Closing an energy window from both sides: 7 electrons in 6 orbitals of the radical [CH2]OC(=O)O with its O2–C3 bond stretched to 1.80 Å

The radical C₂H₃O₃ (SMILES [CH2]OC(=O)O, with its heavy atoms numbered from the left), with its O2–C3 bond stretched from 1.34 to 1.80 Å. Bond lengths in Å: C3–O4 1.20. We keep 7 electrons in 6 localized ROHF/6-31G orbitals of the doublet, and freeze the other 32. Filled in the mean field: 1 = σ(O2–C3), 2 = π(C3–O4), 3 = p(O2). Half filled: 4 = p(C1). Empty: 5 = π*(C3–O4), 6 = σ*(O2–C3).

H = Σ h_pq E_pq + ½ Σ (pq|rs)(E_pq E_rs − δ_qr E_ps), where E_pq = a_p†a_q + b_p†b_q, and a and b annihilate up and down electrons. Our bounds are for this finite model, defined by these rounded integrals, with h_pq = h_qp, (pq|rs) = (qp|rs) = (rs|pq) and all others zero. Repulsion integrals under 5 were replaced by their mean field. All energies are in millihartree.
h11 = −3257, h22 = −2391, h33 = −3072, h44 = −1999, h55 = −2115, h66 = −2668, h16 = −286, h23 = −24, h24 = 3, h25 = −100, h34 = 246, h35 = 93, h45 = −13
(11|11) = 629, (11|22) = 296, (11|33) = 536, (11|44) = 308, (11|55) = 375, (11|66) = 573, (22|22) = 612, (22|33) = 210, (22|44) = 172, (22|55) = 503, (22|66) = 363, (33|33) = 694, (33|44) = 387, (33|55) = 257, (33|66) = 469, (44|44) = 532, (44|55) = 188, (44|66) = 274, (55|55) = 540, (55|66) = 439, (66|66) = 580
(12|12) = 6, (13|13) = 30, (14|14) = 6, (15|15) = 19, (16|16) = 181, (25|25) = 144, (26|26) = 10, (34|34) = 65, (35|35) = 13, (36|36) = 17, (56|56) = 28
(11|16) = 61, (11|23) = 5, (11|24) = −5, (11|25) = 69, (11|34) = −86, (11|35) = −25, (11|45) = 5, (22|16) = −81, (22|23) = −5, (22|24) = 11, (22|25) = −108, (22|34) = −15, (22|35) = 25, (22|45) = −23, (33|16) = 168, (33|23) = −5, (33|25) = 34, (33|34) = −111, (33|35) = −64, (33|45) = 27, (44|16) = 62, (44|24) = −5, (44|25) = 13, (44|34) = 55, (44|35) = −18, (44|45) = 24, (55|16) = −108, (55|23) = 5, (55|25) = 24, (55|34) = −27, (55|35) = 24, (55|45) = −23, (66|23) = 5, (66|25) = 63, (66|34) = −75, (66|35) = −13
(12|15) = 10, (12|26) = −7, (12|56) = −12, (13|14) = −11, (13|36) = 19, (13|46) = −7, (13|56) = −10, (14|36) = −7, (14|56) = 5, (15|26) = −11, (15|56) = −21, (16|23) = −7, (16|25) = −29, (16|34) = −40, (16|35) = −37, (16|45) = 19, (23|25) = 11, (24|25) = −11, (25|34) = −8, (26|56) = 12, (34|35) = 17, (35|45) = −6, (36|46) = −6

We want a narrow window on the energy E of the lowest doublet. Is the lower bound or the trial state more at fault? The variational 2-RDM (two-electron reduced density matrix) lower bound, or bootstrap, is a semidefinite program. Its unknowns are the one- and two-body moments (expectation values), and it minimizes ⟨H⟩ under conditions that the true state meets. The moments that it finds, the minimizer, need not be those of any state. They can be taken real, and averaged over spin rotations and the changes of orbitals' signs that leave H unchanged. For an open shell, averaging over rotations makes the program smaller but the bound weaker. We start with the sum rules ⟨N⟩ = 7, ⟨E_pq N⟩ = 7⟨E_pq⟩ and ⟨S²⟩ = ¾, and with ⟨O†O⟩ ≥ 0 for every O that removes two electrons (the P condition), adds two (Q) or moves one (G). At each step we try further conditions, going on to larger ones, up to a limit, if none gains much. We shortlist them by their results, and from that list keep the cheapest that gains at least half as much as the best. We then try some larger trial states, and take the smallest that would gain more than that condition did. As if full CI were out of reach, we allow at most 178 coefficients.

For orbital 1, say, α1 = a1†a1, β1 = b1†b1, α1′ = 1 − α1, n1 = E11, m1 = 2 − n1, q1 = n1 − 1, S1 is its spin, and z1, s1 and d1 project on zero, single and double occupation. A configuration lists the number of electrons in each orbital. The upper bound comes from a cheap configuration-interaction (CI) trial state, here CI in the configurations 222100, 022102, 202120, 121111 and 121201, at −11798.804. Its main configurations, with their weights rounded down, are 222100 95.4%, 022102 2.2%, 202120 1.9%, 121111 0.20%, 121201 0.13%. We start from the minimizer's likeliest configuration, and add others, now and later, in order of their gains in perturbation theory. Numbers are computed in floating point unless they are called proved. Proved bounds are rounded outwards. Unproved energies and gains can be off by 1 in their last digit, as we round them so that they add up. Working uses the printed numbers, an expectation value given without working uses the unrounded moments, and a 0 may be a small number rounded.

Step 1. P, Q and G give −11813.468, which leaves a gap of 14.664. We show a few of the moments, rounded, in units of 10⁻⁴. We mostly pick ones that differ a lot from the trial state's, or that a test below depends on.
moment | meaning | trial state | minimizer
q4 | excess electrons in p(C1) | 14 | −80
z1 | σ(O2–C3) empty | 229 | 258
m1m2 | holes in σ(O2–C3) times holes in π(C3–O4) | 0 | 483
m1n6 | holes in σ(O2–C3) times electrons in σ*(O2–C3) | 949 | 1227
q4n6 | excess electrons in p(C1) times electrons in σ*(O2–C3) | 14 | 220
S4·S5 | spin correlation of p(C1) and π*(C3–O4) | −1 | −156
E61 | an electron from σ(O2–C3) to σ*(O2–C3) | 0 | 110
Against the trial state, the minimizer changes the terms of H that move no electrons by +26.98. Among the others, it saves most on moving an electron from σ(O2–C3) to σ*(O2–C3) (−6.43), then two electrons from σ(O2–C3) and π(C3–O4) to π*(C3–O4) and σ*(O2–C3) (−5.81), then a pair from π(C3–O4) to π*(C3–O4) (−5.59).

Erdahl's T1 condition is ⟨O†O + OO†⟩ ≥ 0 for any sum O of products of three annihilators. The three-body terms cancel. T2 is like T1, but for products of a creator followed by two annihilators. The negative eigenvalues of the whole T1 matrix, over spin orbitals, add up to −2247 in those units, with most weight on products of the orbitals 256 (25%), 245 (13%), 144 (10%) and 146 (7%). Those of T2 add up to −9106, led by 1†25 (7%), 5†45 (4%), 4†25 (3%) and 2†35 (3%).

To find the numbered tests, we scan thousands of simple inequalities at the minimizer, and pick a few that it breaks, favouring short ones with a large estimated gain.

(1) X = n6 − m1, the electrons in σ(O2–C3) and σ*(O2–C3) less 2, takes integer values, so X² ≥ X.
⟨X⟩ = ⟨n6 − m1⟩ = 763 − 665 = 98
⟨X²⟩ = ⟨m1 + n6 + 2 z1 + 2 d6 − 2 m1n6⟩ = 665 + 763 + 2(258) + 2(272) − 2(1227) = 34
⟨½X(X − 1)⟩ = ½(34) − ½(98) = −32, which is impossible. The trial state gives 0.

(2) X = α4 + β4 − α6 takes integer values, so X(X − 1) ≥ 0.
⟨½X(X − 1)⟩ = ⟨α6 + α4β4 − α4α6 − β4α6⟩ = 382 + 28 − 263 − 229 = −82, which is impossible. The trial state gives 6.8.

T2′ extends T2 by letting each of its two squares add its own single annihilators, on any of the same orbitals, to O. Braces limit O to some orbitals. Three sets in braces give the orbitals for each of O's three factors. We can ask that a few orbitals have a positive reduced density matrix, with only the electron numbers and spins that the other orbitals can complete. Its higher moments are new unknowns, shared with any other condition on those orbitals.
A condition's cost is its number of Lagrange multipliers: one for an equation or inequality, and r(r + 1)/2 for each spin block with r rows, which makes 2034 for P, Q and G. Its least eigenvalue is that of its matrix at the current minimizer, in the moments' units, with a row for each distinct product of operators. Its gain is the rise in the bound when we add it and solve again. A density matrix has a row for each allowed state. Higher moments are chosen to make the least eigenvalue as large as possible, even where kept conditions share them.
To search for good orbitals for a type of condition, we estimate the gains of many choices, solve with up to three of the most promising, and list the best. Other candidates may just take the orbitals of a numbered test. In all we solve with 11 conditions, and list 7.
condition | cost | least eigenvalue | gain
density matrix of {4,6} | 15 | −25 | 0.479
(1) for every choice of orbitals | 15 | – | 0.148
density matrix of {1,6} | 15 | −4.0 | 0.067
(2) for every choice of orbitals | 30 | – | 0.485
T2′ on {1,2,6}†{2}{2,5,6} | 297 | −65 | 1.138
T1 on {1,2}{2,5,6}{2,4,5,6} | 396 | −109 | 2.963
T2 on {1,2,5} | 423 | −65 | 0.653
We keep T1 on {1,2}{2,5,6}{2,4,5,6}, and the gap falls to 11.701.

We can also lower the upper bound. The trial state has 10 coefficients, one for each spin-adapted configuration, and we try some with more.
trial state | coefficients | fall in energy
the same CI with 112111 and 002122 added | 16 | 2.796
the same CI with 112111, 002122, 212110 and 122011 added | 20 | 4.491
the same CI with 112111, 002122, 212110, 122011, 221110, 021112, 122101 and 202210 added | 27 | 5.517
multireference CISD (up to two electrons moved from 222100, 022102 or 202120) | 168 | 7.116
We move to the same CI with 112111, 002122, 212110 and 122011 added, at −11803.295, and the gap falls to 7.210.

Step 2.
moment | meaning | trial state | minimizer
m3 | holes in p(O2) | 34 | 161
m2n5 | holes in π(C3–O4) times electrons in π*(C3–O4) | 955 | 1063
m3q4 | holes in p(O2) times excess electrons in p(C1) | 14 | 72
S3·S4 | spin correlation of p(O2) and p(C1) | 0 | −65
E61 | an electron from σ(O2–C3) to σ*(O2–C3) | 17 | 41

The negative eigenvalues of T1 add up to −911, led by 356 (12%), 256 (11%), 125 (9%) and 344 (8%). Those of T2 add up to −4785, led by 2†35 (6%), 3†25 (4%), 1†35 (4%) and 3†35 (4%).

(3) This tests a diagonal element of T1 on p(O2) and p(C1), with u = a3a4b4, writing (u,v) for ⟨u†v + vu†⟩.
(u,u) = ⟨α3α4β4 + α3′α4′β4′⟩ = ⟨α3′ − α3′α4 − α3′β4 + α4β4⟩ = 81 − 80 − 37 + 21 = −15, which is impossible. The trial state gives 6.8.

(4) X = n5 − m2, the electrons in π(C3–O4) and π*(C3–O4) less 2, takes integer values, so X² ≥ X.
⟨X⟩ = ⟨n5 − m2⟩ = 675 − 552 = 123
⟨X²⟩ = ⟨m2 + n5 + 2 z2 + 2 d5 − 2 m2n5⟩ = 552 + 675 + 2(239) + 2(258) − 2(1063) = 95
⟨½X(X − 1)⟩ = ½(95) − ½(123) = −14, which is impossible. The trial state gives 0.

Doublet or quartet limits O to that spin.
We solve with 25 conditions, and list 9. From a long list like this one we also drop some at random, but never the best of all.
condition | cost | least eigenvalue | gain
T1 on {3,4} | 3 | −19 | 0.087
density matrix of {3,4} | 15 | −4.6 | 0.088
density matrix of {2,5} | 15 | −1.7 | 0.075
(4) for every choice of orbitals | 15 | – | 0.149
density matrices of {2,4,5} and {3,4,5} | 208 | −6.2 | 1.024
T2′ on {1,2,6}†{2}{2,5,6} | 297 | −1.8 | 0.002
density matrices of {1,3,4,5} and {2,3,4,5} | 1692 | −2.1 | 2.102
all of T1 | 2695 | −50 | 2.170
quartet T2 | 4095 | −46 | 1.810
The last addition has cut the gain of T2′ on {1,2,6}†{2}{2,5,6} from 1.138 to 0.002. We keep the density matrices of {1,3,4,5} and {2,3,4,5}, and the gap falls to 5.108.

trial state | coefficients | fall in energy
the same CI with 021112 and 221110 added | 24 | 0.711
the same CI with 021112, 221110, 202210, 211210, 122101, 220102, 220210 and 022120 added | 32 | 1.677
CI with a fixed number of electrons in each group of orbitals (2 in {1,6}, 2 in {2,5}, 3 in {3,4}) | 34 | −2.479
CISD (up to two electrons moved from 222100) | 87 | 0.643
The condition gained more, so the trial state stays.

Step 3.
moment | meaning | trial state | minimizer
m3 | holes in p(O2) | 34 | 114
n5 | electrons in π*(C3–O4) | 522 | 620
n5n6 | electrons in π*(C3–O4) times electrons in σ*(O2–C3) | 69 | 197
E61 | an electron from σ(O2–C3) to σ*(O2–C3) | 17 | −6
E61E53 | electrons from σ(O2–C3) to σ*(O2–C3) and from p(O2) to π*(C3–O4) | 876 | 1270
Against the trial state, the minimizer changes the terms of H that move no electrons by +10.97. Among the others, it saves most on moving an electron from σ(O2–C3) to σ*(O2–C3) (−4.28), then two electrons from σ(O2–C3) and p(O2) to π*(C3–O4) and σ*(O2–C3) (−2.91), then two electrons from σ(O2–C3) and p(O2) to p(C1) and σ*(O2–C3) (−1.64).

The negative eigenvalues of T1 add up to −292, led by 256 (16%), 125 (15%), 144 (8%) and 126 (7%). Those of T2 add up to −1674, led by 5†16 (5%), 1†25 (5%), 1†16 (5%) and 6†16 (5%).

We solve with 9 conditions, and list 7.
condition | cost | least eigenvalue | gain
density matrices of {1,2,3}, {1,2,4}, {1,2,6} and {1,5,6} | 416 | −0.41 | 0.195
T2 on {1,2,5,6} | 2380 | −15 | 0.330
doublet T1 | 2485 | −22 | 0.748
all of T1 | 2695 | −22 | 0.780
quartet T2 | 4095 | −23 | 0.870
T2′ on {1,3,4,5,6} | 10455 | −35 | 0.866
T2 on {1,2,3,4,5,6}†{1,2,6}{1,3,4,5,6} | 14874 | −30 | 1.543
We keep all of T1, and the gap falls to 4.328.

trial state | coefficients | fall in energy
the same CI with 021112, 221110, 202210, 211210, 122101, 220102, 220210 and 022120 added | 32 | 1.677
CI with at most one singly occupied orbital | 60 | −6.908
multireference CISD (up to two electrons moved from 222100, 022102 or 202120) | 168 | 2.625
CISDT (up to three electrons moved from 222100) | 172 | 1.392
We move to the same CI with 021112, 221110, 202210, 211210, 122101, 220102, 220210 and 022120 added, at −11804.972, and the gap falls to 2.651.

Step 4.
moment | meaning | trial state | minimizer
m3 | holes in p(O2) | 62 | 109
s4 | p(C1) singly occupied | 9977 | 9941
S3·S4 | spin correlation of p(O2) and p(C1) | −1 | −17
E61 | an electron from σ(O2–C3) to σ*(O2–C3) | −94 | −12
E61E43 | electrons from σ(O2–C3) to σ*(O2–C3) and from p(O2) to p(C1) | 481 | 656

The whole T1 matrix has hardly any negative part. The negative eigenvalues of T2 add up to −449, led by 1†16 (11%), 6†16 (7%), 1†36 (4%) and 1†15 (3%).

condition | cost | least eigenvalue | gain
density matrices of {1,2,3}, {1,2,4}, {1,2,5} and {1,2,6} | 416 | −0.24 | 0.162
T2 on {1,2,3,5,6} | 9150 | −9.5 | 0.306
T2 on {1,2,3,4,5,6}†{1,2,6}{1,3,4,5,6} | 14874 | −19 | 0.842
We keep T2 on {1,2,3,4,5,6}†{1,2,6}{1,3,4,5,6}, and the gap falls to 1.809.

trial state | coefficients | fall in energy
the same CI with 222010, 012112, 220120 and 022012 added | 37 | 0.436
the same CI with 222010, 012112, 220120, 022012, 101221, 120211, 221200 and 021202 added | 43 | 0.678
multireference CISD (up to two electrons moved from 222100 or 022102) | 130 | 0.722
multireference CISD (up to two electrons moved from 222100, 022102 or 202120) | 168 | 0.948
We move to multireference CISD (up to two electrons moved from 222100, 022102 or 202120), at −11805.920, and the gap falls to 0.861.

We stop here, as the conditions have grown too costly.

These four additions cost 19657. Leaving out each addition in turn would lose 0.000, 0.508, 0.079 and 0.842. So T1 on {1,2}{2,5,6}{2,4,5,6} could now be dropped. For comparison, with the last trial state, P, Q and G would leave 2.415 with all of T1 at a cost of 2695, or 0.570 with all of T2′ at a cost of 30201.

For the member of the multiplet with Sz = S, which S₊ annihilates, instead of the average over rotations, P, Q and G alone would cost 5772 and leave an energy gap of 4.370.

For the conditions that we kept, the Lagrange multipliers write H as a constant plus terms with nonnegative expectation values (a sum-of-squares certificate, too long to print). Rounding them and the trial state, checking in exact arithmetic and rounding the result outwards proves −11806.782 ≤ E ≤ −11805.920.
Evaluating the certificate in the trial state shows where the remaining gap is, rounded so as to add up: 0.011 in P, 0.092 in Q, 0.257 in G, 0.165 in the density matrices of {1,3,4,5} and {2,3,4,5}, 0.104 in all of T1 and 0.232 in T2 on {1,2,3,4,5,6}†{1,2,6}{1,3,4,5,6}. The other condition has under 0.001. Full CI, which is affordable here, gives −11806.069, so 0.149 of the gap is the trial state's own error.